Branching on symmetry in a 2-RDM bound: 8 electrons in 6 orbitals of the molecule C=C(C)N=O

The molecule C₃H₅NO (SMILES C=C(C)N=O, with its heavy atoms numbered from the left). Its heavy atoms lie in the xy plane. Bond lengths in Å: C2–N 1.40; N–O 1.22. We keep 8 electrons in 6 localized RHF/6-31G orbitals, and freeze the other 30. Filled in the mean field: 1 = σ(C2–N), 2 = sp(N), 3 = πz(N–O), 4 = p(O). Empty: 5 = πz*(N–O), 6 = σ*(C2–N).

H = Σ h_pq E_pq + ½ Σ (pq|rs)(E_pq E_rs − δ_qr E_ps), where E_pq = a_p†a_q + b_p†b_q, and a and b annihilate up and down electrons. Our bounds are for this finite model, defined by these rounded integrals, with h_pq = h_qp, (pq|rs) = (qp|rs) = (rs|pq) and all others zero. Repulsion integrals under 5 were replaced by their mean field. All energies are in millihartree.
h11 = −4215, h22 = −3957, h33 = −3857, h44 = −3768, h55 = −3716, h66 = −2921, h12 = −168, h14 = −130, h16 = 569, h24 = 102, h26 = −26, h35 = −85, h46 = −27
(11|11) = 784, (11|22) = 524, (11|33) = 403, (11|44) = 323, (11|55) = 501, (11|66) = 695, (22|22) = 805, (22|33) = 432, (22|44) = 335, (22|55) = 545, (22|66) = 505, (33|33) = 559, (33|44) = 572, (33|55) = 535, (33|66) = 381, (44|44) = 795, (44|55) = 496, (44|66) = 315, (55|55) = 585, (55|66) = 475, (66|66) = 676
(12|12) = 26, (13|13) = 17, (15|15) = 30, (16|16) = 171, (23|23) = 26, (25|25) = 56, (26|26) = 33, (34|34) = 25, (35|35) = 175, (36|36) = 9, (45|45) = 15, (46|46) = 12, (56|56) = 24
(11|12) = 12, (11|14) = −9, (11|16) = −59, (11|26) = −42, (11|35) = 122, (11|46) = −33, (22|12) = 29, (22|14) = 10, (22|16) = −141, (22|26) = 18, (22|35) = 147, (22|46) = −16, (33|14) = 12, (33|16) = −81, (33|26) = 14, (33|35) = −71, (33|46) = 25, (44|12) = −14, (44|14) = 12, (44|16) = −48, (44|26) = 20, (44|35) = −172, (44|46) = 59, (55|12) = 13, (55|14) = 9, (55|16) = −114, (55|35) = 27, (55|46) = 9, (66|14) = −11, (66|16) = −19, (66|26) = −34, (66|35) = 108, (66|46) = −34
(12|16) = −19, (12|26) = −20, (12|35) = 16, (13|15) = 21, (13|23) = 11, (13|25) = 17, (13|36) = −10, (13|56) = −18, (14|16) = −16, (14|26) = 5, (15|23) = 15, (15|25) = 24, (15|36) = −15, (15|56) = −24, (16|26) = −15, (16|35) = −47, (16|46) = −10, (23|25) = 37, (23|36) = −5, (23|56) = −10, (25|36) = −8, (25|56) = −16, (26|35) = −8, (34|45) = −19, (35|46) = −31, (36|56) = 13

We want a narrow window on the energy E of the lowest singlet. Does symmetry help more than further positivity conditions? The variational 2-RDM (two-electron reduced density matrix) lower bound, or bootstrap, is a semidefinite program. Its unknowns are the one- and two-body moments (expectation values), and it minimizes ⟨H⟩ under conditions that the true state meets. The moments that it finds, the minimizer, need not be those of any state. They can be taken real, and averaged over spin rotations and the changes of orbitals' signs that leave H unchanged. We start with the sum rules ⟨N⟩ = 8, ⟨E_pq N⟩ = 8⟨E_pq⟩ and ⟨S²⟩ = 0, and with ⟨O†O⟩ ≥ 0 for every O that removes two electrons (the P condition), adds two (Q) or moves one (G). Our plan from the start is to branch on a symmetry. In the first step we compare that with some cheap conditions, and then we set a target for the gap. At each later step we try further conditions, going on to larger ones, up to a limit, if none gains much. We shortlist them by their results, and from that list keep the cheapest that meets the target, or else the cheapest that gains at least half as much as the best.

For orbital 1, say, α1 = a1†a1, β1 = b1†b1, α1′ = 1 − α1, n1 = E11, m1 = 2 − n1, S1 is its spin, and z1, s1 and d1 project on zero, single and double occupation. A configuration lists the number of electrons in each orbital. The upper bound comes from a trial state, here the lowest singlet eigenvector, at −18544.733. Its main configurations, with their weights rounded down, are 222200 94.0%, 220220 4.3%, 022202 0.56%, 202220 0.25%, 221210 0.24%, 121211 0.16%. Numbers are computed in floating point unless they are called proved. Proved bounds are rounded outwards. Unproved energies and gains can be off by 1 in their last digit, as we round them so that they add up. Working uses the printed numbers, an expectation value given without working uses the unrounded moments, and a 0 may be a small number rounded.

Step 1. P, Q and G give −18547.538, which leaves a gap of 2.805. We show a few of the moments, rounded, in units of 10⁻⁴. We mostly pick ones that differ a lot from the trial state's, or that a test below depends on.
moment | meaning | trial state | minimizer
n5 | electrons in πz*(N–O) | 1001 | 1070
m1m3 | holes in σ(C2–N) times holes in πz(N–O) | 31 | 76
m1n5 | holes in σ(C2–N) times electrons in πz*(N–O) | 40 | 130
m1n6 | holes in σ(C2–N) times electrons in σ*(C2–N) | 273 | 327
n5n6 | electrons in πz*(N–O) times electrons in σ*(C2–N) | 50 | 164
E61² | a pair from σ(C2–N) to σ*(C2–N) | −1537 | −1645
E51E63 | electrons from σ(C2–N) to πz*(N–O) and from πz(N–O) to σ*(C2–N) | 156 | 529
Against the trial state, the minimizer changes the terms of H that move no electrons by +3.76. Among the others, it saves most on moving a pair from σ(C2–N) to σ*(C2–N) (−1.83), then two electrons from σ(C2–N) and πz(N–O) to πz*(N–O) and σ*(C2–N) (−1.63), then a pair from sp(N) to σ*(C2–N) (−0.63).
With K = n5 + n6 electrons excited, ⟨K(K − 1)⟩/⟨K⟩ would be 1 for double excitations alone. It is 1.01 in the trial state and 1.18 in the minimizer, whose excitations come in larger bunches.

To find the numbered tests, we scan thousands of simple inequalities at the minimizer, and pick a few that it breaks, favouring short ones with a large estimated gain. For contrast, we sometimes add one that it meets.

(1) An odd number of electrons in σ(C2–N), πz(N–O) and σ*(C2–N) leaves a net spin. With Y = m1 − m3 − n6 + 1 and T = S1 + S3 − S6, Y + 2Tz is odd, so its square is at least 1, and averaging over rotations gives 3Y² + 4T² ≥ 3.
⟨Y²⟩ = ⟨1 + 3 m1 − m3 − n6 + 2 z1 + 2 z3 + 2 d6 − 2 m1m3 − 2 m1n6 + 2 m3n6⟩ = 10000 + 3(168) − 946 − 197 + 2(72) + 2(443) + 2(85) − 2(76) − 2(327) + 2(77) = 9909
⟨T²⟩ = ⟨¾ s1 + ¾ s3 + ¾ s6 + 2 S1·S3 − 2 S1·S6 − 2 S3·S6⟩ = ¾(25) + ¾(60) + ¾(26) + 2(−20) − 2(−4) − 2(4) ≈ 43
⟨3Y² + 4T² − 3⟩ = 3(9909) + 4(43) − 30000 = −101, which is impossible. The trial state gives 204. Mixing in 101/305 ≈ 33% of the trial state would repair it, so alone it can close at most that much of the gap.

Erdahl's T1 condition is ⟨O†O + OO†⟩ ≥ 0 for any sum O of products of three annihilators. The three-body terms cancel. Braces limit O to some orbitals. Three sets in braces give the orbitals for each of O's three factors. Doublet or quartet limits O to that spin. We can ask that a few orbitals have a positive reduced density matrix, with only the electron numbers and spins that the other orbitals can complete. Its higher moments are new unknowns, shared with any other condition on those orbitals.
A condition's cost is its number of Lagrange multipliers: one for an equation or inequality, and r(r + 1)/2 for each spin block with r rows, which makes 2034 for P, Q and G. Its least eigenvalue is that of its matrix at the current minimizer, in the moments' units, with a row for each distinct product of operators. Its gain is the rise in the bound when we add it and solve again. A density matrix has a row for each allowed state. Higher moments are chosen to make the least eigenvalue as large as possible, even where kept conditions share them.
To search for good orbitals for a type of condition, we estimate the gains of many choices, solve with up to three of the most promising, and list the best. Other candidates may just take the orbitals of a numbered test. In all we solve with 7 conditions, and list 5.
condition | cost | least eigenvalue | gain
(1) alone | 1 | – | 0.029
T1 on {1,2,6} | 37 | −5.7 | 0.154
doublet T1 on {6}{1,2,4}{1,2,4,6} | 78 | −9.2 | 0.260
density matrix of {1,3,6} | 91 | −1.2 | 0.327
T1 on {1,2,4,6} | 220 | −9.5 | 0.423

Now consider symmetry. Every term of H changes the number of electrons in {3,5} by an even amount, so an eigenstate can be taken to have a definite parity there, which is that of the number of singly occupied orbitals.
{3,5} is even in the trial state, which requires s3 − s5 = 0. The minimizer has ⟨s3 − s5⟩ = 60 − 68 = −8, which shows that it mixes in the other parity.

We can add the density matrix of such a set with both parities, or branch: solve once with only its even states and once with only its odd ones, and take the lower of the two bounds.
orbitals | both parities | even | odd | gain
{3,5} | −18547.538 | −18547.117 | −18434.062 | 0.421
As planned, we branch on {3,5}, which gains less than the best of the conditions above, even though we put a low cap on their cost. Adding all of T1 instead would gain 1.050 at a cost of 2695. The odd branch is already above the trial state, so only the even one needs more work, and its gap is 2.384. We set a target of 0.5. From now on, a density matrix keeps only the states that can occur in that branch.

Step 2. The unit is now 10⁻⁵.
moment | meaning | trial state | minimizer
z3 | πz(N–O) empty | 4365 | 4482
m1n5 | holes in σ(C2–N) times electrons in πz*(N–O) | 398 | 1298
n5n6 | electrons in πz*(N–O) times electrons in σ*(C2–N) | 505 | 1548
E61² | a pair from σ(C2–N) to σ*(C2–N) | −15373 | −16361
E31E65 | electrons from σ(C2–N) to πz(N–O) and from πz*(N–O) to σ*(C2–N) | 2066 | 3107
⟨K(K − 1)⟩/⟨K⟩ is 1.19, against 1.01 in the trial state.

(2) This tests the amplitude for moving two electrons from σ(C2–N) and πz*(N–O) to πz(N–O) and σ*(C2–N) with the T1 operators u = a1b5a6, v = a1a5b6 and w = a3a6b6, writing (u,v) for ⟨u†v + vu†⟩.
(u,u) = ⟨α1β5α6 + α1′β5′α6′⟩ = ⟨½ m1 − ¼ m1n5 − ¼ m1n6 + ¼ n5n6 − ⅓ S1·S5 + ⅓ S1·S6 − ⅓ S5·S6⟩ = ½(1626) − ¼(1298) − ¼(3168) + ¼(1548) − ⅓(71) + ⅓(−47) − ⅓(−99) ≈ 77
(v,v) = ⟨α1α5β6 + α1′α5′β6′⟩ = ⟨½ m1 − ¼ m1n5 − ¼ m1n6 + ¼ n5n6 + ⅓ S1·S5 − ⅓ S1·S6 − ⅓ S5·S6⟩ = ½(1626) − ¼(1298) − ¼(3168) + ¼(1548) + ⅓(71) − ⅓(−47) − ⅓(−99) ≈ 156
(w,w) = ⟨α3α6β6 + α3′α6′β6′⟩ = ⟨½ m3 + d6 − ½ m3n6⟩ = ½(9425) + 847 − ½(1015) = 5052
(u,v) = ⟨−a5†b6†b5a6⟩ = ⟨⅔ S5·S6⟩ = ⅔(−99) = −66
(u,w) = ⟨−a3†b6†b5a1⟩ = ⟨−⅓ E31E65 − ⅙ E61E35⟩ = −⅓(3107) − ⅙(−1768) = −741
(v,w) = ⟨a3†a6†a5a1⟩ = ⟨⅙ E31E65 − ⅙ E61E35⟩ = ⅙(3107) − ⅙(−1768) = 812.5
For O = 4u − 2v + w, (O,O) = 16(77) + 4(156) + 5052 − 16(−66) + 8(−741) − 4(812.5) = −1214, which is impossible. The trial state gives 2707.

T2 is like T1, but for products of a creator followed by two annihilators.
(3) This tests the amplitude for moving two electrons from σ(C2–N) and πz*(N–O) to πz(N–O) and σ*(C2–N) with the T2 operators u = b3†a3a5, v = b1†a3a6 and w = b3†a1a6.
(u,u) = ⟨α3β3′α5 + α3′β3α5′⟩ = ⟨½ m3 − z3 + ⅔ S3·S5⟩ = ½(9425) − 4482 + ⅔(−299) ≈ 31
(v,v) = ⟨β1′α3α6 + β1α3′α6′⟩ = ⟨½ m3 − ¼ m1m3 + ¼ m1n6 − ¼ m3n6 + ⅓ S1·S3 + ⅓ S1·S6 + ⅓ S3·S6⟩ = ½(9425) − ¼(834) + ¼(3168) − ¼(1015) + ⅓(−113) + ⅓(−47) + ⅓(57) ≈ 5008
(w,w) = ⟨α1β3′α6 + α1′β3α6′⟩ = ⟨½ m1 − ¼ m1m3 − ¼ m1n6 + ¼ m3n6 + ⅓ S1·S3 + ⅓ S1·S6 + ⅓ S3·S6⟩ = ½(1626) − ¼(834) − ¼(3168) + ¼(1015) + ⅓(−113) + ⅓(−47) + ⅓(57) ≈ 32
(u,v) = ⟨−a6†b3†b1a5⟩ = ⟨−⅓ E31E65 − ⅙ E61E35⟩ = −⅓(3107) − ⅙(−1768) = −741
(u,w) = ⟨a1†a6†a5a3⟩ = ⟨⅙ E13E65 − ⅙ E63E15⟩ = ⅙(48) − ⅙(37) ≈ 1.8
(v,w) = ⟨−a3†b3†b1a1⟩ = ⟨−½ E31²⟩ = −½(703) = −351.5
For O = 6u + v + w, (O,O) = 36(31) + 5008 + 32 + 12(−741) + 12(1.8) + 2(−351.5) ≈ −3417, which is impossible. The trial state gives 1883. So alone it can close at most 3417/5300 ≈ 64% of the gap.

(4) The spin of sp(N) can't pair fully with p(O) and πz*(N–O) at once. They have spin j ≤ 1, and its product with a spin ½ is at least −(j + 1)/2. So S2·(S4 + S5) ≥ −s2.
⟨s2 + S2·S4 + S2·S5⟩ = 161 + (−127) + (−7) = 27, so it holds. The trial state gives 99.

We solve with 16 conditions, and list 10.
condition | cost | least eigenvalue | gain
(3) alone | 1 | – | 0.225
(2) with any coefficients | 6 | −61 | 0.036
density matrix of {1,5} | 15 | −12 | 0.011
T1 on {1,2,6} | 37 | −33 | 0.040
T1 on {1,6}{1,6}{3,5} | 39 | −133 | 0.207
density matrix of {2,4,5} | 80 | −0.92 | 0.002
T2 on {3,5}†{1,6}{1,4,6} | 157 | −162 | 0.468
density matrices of {1,2,6} and {1,5,6} | 171 | −20 | 0.926
T1 on {1,2,4,6} | 220 | −67 | 0.207
T1 on {1,3,5,6} | 220 | −136 | 0.265
We keep T2 on {3,5}†{1,6}{1,4,6}, and the gap falls to 1.916.

Step 3. The unit is now 10⁻⁴.
moment | meaning | trial state | minimizer
m1m2 | holes in σ(C2–N) times holes in sp(N) | 7 | 52
m1n5 | holes in σ(C2–N) times electrons in πz*(N–O) | 40 | 158
n5n6 | electrons in πz*(N–O) times electrons in σ*(C2–N) | 50 | 189
E21² | a pair from σ(C2–N) to sp(N) | 39 | 65
E61² | a pair from σ(C2–N) to σ*(C2–N) | −1537 | −1599
⟨K(K − 1)⟩/⟨K⟩ is 1.24, against 1.01 in the trial state.

T2′ extends T2 by letting each of its two squares add its own single annihilators, on any of the same orbitals, to O.
(5) This tests the amplitude for moving a pair from σ(C2–N) to sp(N) with the T2′ operators u = a2†a1a6, v = b1†b2a6 and w = α1′a6.
(u,u) = ⟨α1α2′α6 + α1′α2α6′⟩ = ⟨½ m1 − ¼ m1m2 − ¼ m1n6 + ¼ m2n6 − ⅓ S1·S2 + ⅓ S1·S6 − ⅓ S2·S6⟩ = ½(157) − ¼(52) − ¼(299) + ¼(79) − ⅓(1) + ⅓(−7) − ⅓(2) ≈ 7.2
(v,v) = ⟨β1′β2α6 + β1β2′α6′⟩ = ⟨½ m2 − ¼ m1m2 + ¼ m1n6 − ¼ m2n6 − ⅓ S1·S2 + ⅓ S1·S6 − ⅓ S2·S6⟩ = ½(97) − ¼(52) + ¼(299) − ¼(79) − ⅓(1) + ⅓(−7) − ⅓(2) ≈ 87
(w,w) = ⟨α1′α6 + α1′α6′⟩ = ⟨½ m1⟩ = ½(157) = 78.5
(u,v) = ⟨a2†b2†b1a1⟩ = ⟨½ E21²⟩ = ½(65) = 32.5
(u,w) = ⟨a2†a1α6⟩ = ⟨⅙ E21n6 − ⅙ E61E26⟩ = ⅙(44) − ⅙(−23) ≈ 11.2
(v,w) = ⟨b2†b1α1′⟩ = ⟨½ E21m1⟩ = ½(17) = 8.5
For O = 7u − 2v − w, (O,O) = 49(7.2) + 4(87) + 78.5 − 28(32.5) − 14(11.2) + 4(8.5) = −253.5, which is impossible. The trial state gives 290.

We solve with 12 conditions, and list 7.
condition | cost | least eigenvalue | gain
T2 on {1,5}†{1}{5,6} | 46 | −5.7 | 0.012
density matrix of {1,2,6} | 91 | −1.4 | 0.471
T2′ on {1,2}†{6}{1,2} | 115 | −7.2 | 0.152
quartet T2 on {1,2,3}†{1,5,6}{3,5,6} | 171 | −7.0 | 0.154
density matrices of {1,2,6} and {1,5,6} | 171 | −2.4 | 0.676
T1 on {1,4}{1,2,6}{2,4,6} | 181 | −5.8 | 0.076
T1 on {1,2,4,6} | 220 | −6.1 | 0.091
We keep the density matrix of {1,2,6}, and the gap falls to 1.445.

Step 4.
moment | meaning | trial state | minimizer
z1 | σ(C2–N) empty | 61 | 67
m1n5 | holes in σ(C2–N) times electrons in πz*(N–O) | 40 | 129
n5n6 | electrons in πz*(N–O) times electrons in σ*(C2–N) | 50 | 159
S1·S5 | spin correlation of σ(C2–N) and πz*(N–O) | 4 | 9
E51E63 | electrons from σ(C2–N) to πz*(N–O) and from πz(N–O) to σ*(C2–N) | 156 | 230
Against the trial state, the minimizer changes the terms of H that move no electrons by +2.17. Among the others, it saves most on moving two electrons from σ(C2–N) and πz(N–O) to πz*(N–O) and σ*(C2–N) (−0.79), then a pair from σ(C2–N) to σ*(C2–N) (−0.62), then a pair from sp(N) to σ*(C2–N) (−0.37).
⟨K(K − 1)⟩/⟨K⟩ is 1.19, against 1.01 in the trial state.

(6) The spin of πz*(N–O) can couple to σ(C2–N) only while that holds one electron, and S1·S5 is −¾ in a singlet and ¼ in a triplet. So S1·S5 ≤ ¼ s1.
⟨¼ s1 − S1·S5⟩ = ¼(21) − 9 = −3.75, which is impossible. The trial state gives 3.2. So alone it can close at most 3.75/6.95 ≈ 54% of the gap.

We solve with 25 conditions, and list 12. From a long list like this one we also drop some at random, but never the best of all.
condition | cost | least eigenvalue | gain
(6) alone | 1 | – | 0.018
density matrix of {1,5,6} | 80 | −1.9 | 0.205
density matrix of {1,3,5,6} | 161 | −3.1 | 0.740
quartet T2 on {1,5,6}†{1,5,6}{3,5,6} | 171 | −13 | 0.191
density matrices of {1,2,6} and {1,5,6} | 171 | −1.9 | 0.205
T2 on {1,3}†{1,3}{5,6} | 172 | −7.8 | 0.092
density matrices of {1,2,5}, {1,3,5} and {1,5,6} | 193 | −2.3 | 0.347
T1 on {1,3,5,6} | 220 | −7.3 | 0.037
T2 on {3,5}†{3,5}{1,2,6} | 378 | −14 | 0.236
T1 on {1,2,3,5,6} | 875 | −12 | 0.149
T1 on {3,5}{1,2,3,4,6}{1,2,4,5,6} | 1411 | −18 | 0.264
T2 on {1,3,5}†{1,3,6}{2,3,5} | 1626 | −17 | 0.300
We keep the density matrix of {1,3,5,6}, and the gap falls to 0.705.

Step 5. The unit is now 10⁻⁵.
moment | meaning | trial state | minimizer
z2 | sp(N) empty | 289 | 315
m2n6 | holes in sp(N) times electrons in σ*(C2–N) | 276 | 448
n5n6 | electrons in πz*(N–O) times electrons in σ*(C2–N) | 505 | 741
E62² | a pair from sp(N) to σ*(C2–N) | −3556 | −4628
E31E32 | electrons from σ(C2–N) to πz(N–O) and from sp(N) to πz(N–O) | 281 | 405

(7) This tests the amplitude for moving an electron from σ(C2–N) to sp(N) with the T2 operators u = b2†a2a3, v = b1†a2a3, w = b2†a3a4 and x = b3†a1a2.
(u,u) = ⟨α2β2′α3 + α2′β2α3′⟩ = ⟨½ m2 − z2 + ⅔ S2·S3⟩ = 57
(v,v) = ⟨β1′α2α3 + β1α2′α3′⟩ = ⟨½ m1 − ¼ m1m2 − ¼ m1m3 + ¼ m2m3 + ⅓ S1·S2 + ⅓ S1·S3 + ⅓ S2·S3⟩ = 585
(w,w) = ⟨β2′α3α4 + β2α3′α4′⟩ = ⟨½ m2 − ¼ m2m3 − ¼ m2m4 + ¼ m3m4 + ⅓ S2·S3 + ⅓ S2·S4 + ⅓ S3·S4⟩ = 362
(x,x) = ⟨α1α2β3′ + α1′α2′β3⟩ = ⟨½ m3 + ¼ m1m2 − ¼ m1m3 − ¼ m2m3 + ⅓ S1·S2 + ⅓ S1·S3 + ⅓ S2·S3⟩ = 4539
(u,v) = ⟨−b2†b1 + b2†b1α2′ + b2†b1α3′⟩ = ⟨−½ E21 + ½ m2E21 + ⅓ E21m3 − ⅙ E23E31⟩ = −137
(u,w) = ⟨−a4†a2β2′ + a4†a2α3′⟩ = ⟨−½ E42m2 + ⅙ E42m3 + ⅙ E43E32⟩ = 90
(u,x) = ⟨a3†b3†b2a1⟩ = ⟨½ E31E32⟩ = 202
(v,w) = ⟨a4†b1†b2a2⟩ = ⟨½ E12E42⟩ = −49
(v,x) = ⟨a3†b3†b1a1⟩ = ⟨½ E31²⟩ = 261
(w,x) = 0
For O = 18u + 4v − 4w − x, (O,O) = 324(57) + 16(585) + 16(362) + 4539 + 144(−137) − 144(90) − 36(202) − 32(−49) − 8(261) + 8(0) = −2321, which is impossible. The trial state gives 3690. So alone it can close at most 2321/6011 ≈ 39% of the gap.

We solve with 13 conditions, and list 8.
condition | cost | least eigenvalue | gain
(7) alone | 1 | – | 0.004
(7) with any coefficients | 10 | −6.8 | 0.004
density matrices of {1,2,5}, {1,3,5} and {1,5,6} | 193 | −2.7 | 0.066
density matrix of {1,2,4,6} | 287 | −8.6 | 0.233
T2 on {3,5}†{3,5}{1,2,6} | 378 | −44 | 0.016
T1 on {2,5}{1,2,6}{1,3,5,6} | 480 | −26 | 0.003
T1 on {1,2,3,4,6} | 875 | −17 | 0.015
quartet T2 on {1,2,3,5,6} | 1275 | −41 | 0.121
The last addition has cut the gain of T2 on {3,5}†{3,5}{1,2,6} from 0.236 to 0.016. We keep the density matrix of {1,2,4,6}, and the gap falls to 0.472.

That meets the target. Without branching, the same additions and the density matrix of {3,5} with both parities would leave 0.645. For comparison, the even branch would leave 1.412 with all of T1 at a cost of 2695, or 0.023 with all of T2′ at a cost of 30201.

For the conditions that we kept, the Lagrange multipliers write H as a constant plus terms with nonnegative expectation values (a sum-of-squares certificate, too long to print). Rounding them and the trial state, checking in exact arithmetic and rounding the result outwards proves that the odd branch is at least −18434.063, and that −18545.206 ≤ E ≤ −18544.733.
Evaluating the certificate in the trial state shows where the remaining gap is, rounded so as to add up: 0.028 in P, 0.129 in Q, 0.234 in G, 0.005 in the density matrix of {1,2,6}, 0.053 in the density matrix of {1,3,5,6} and 0.023 in the density matrix of {1,2,4,6}. The other conditions have under 0.001 each.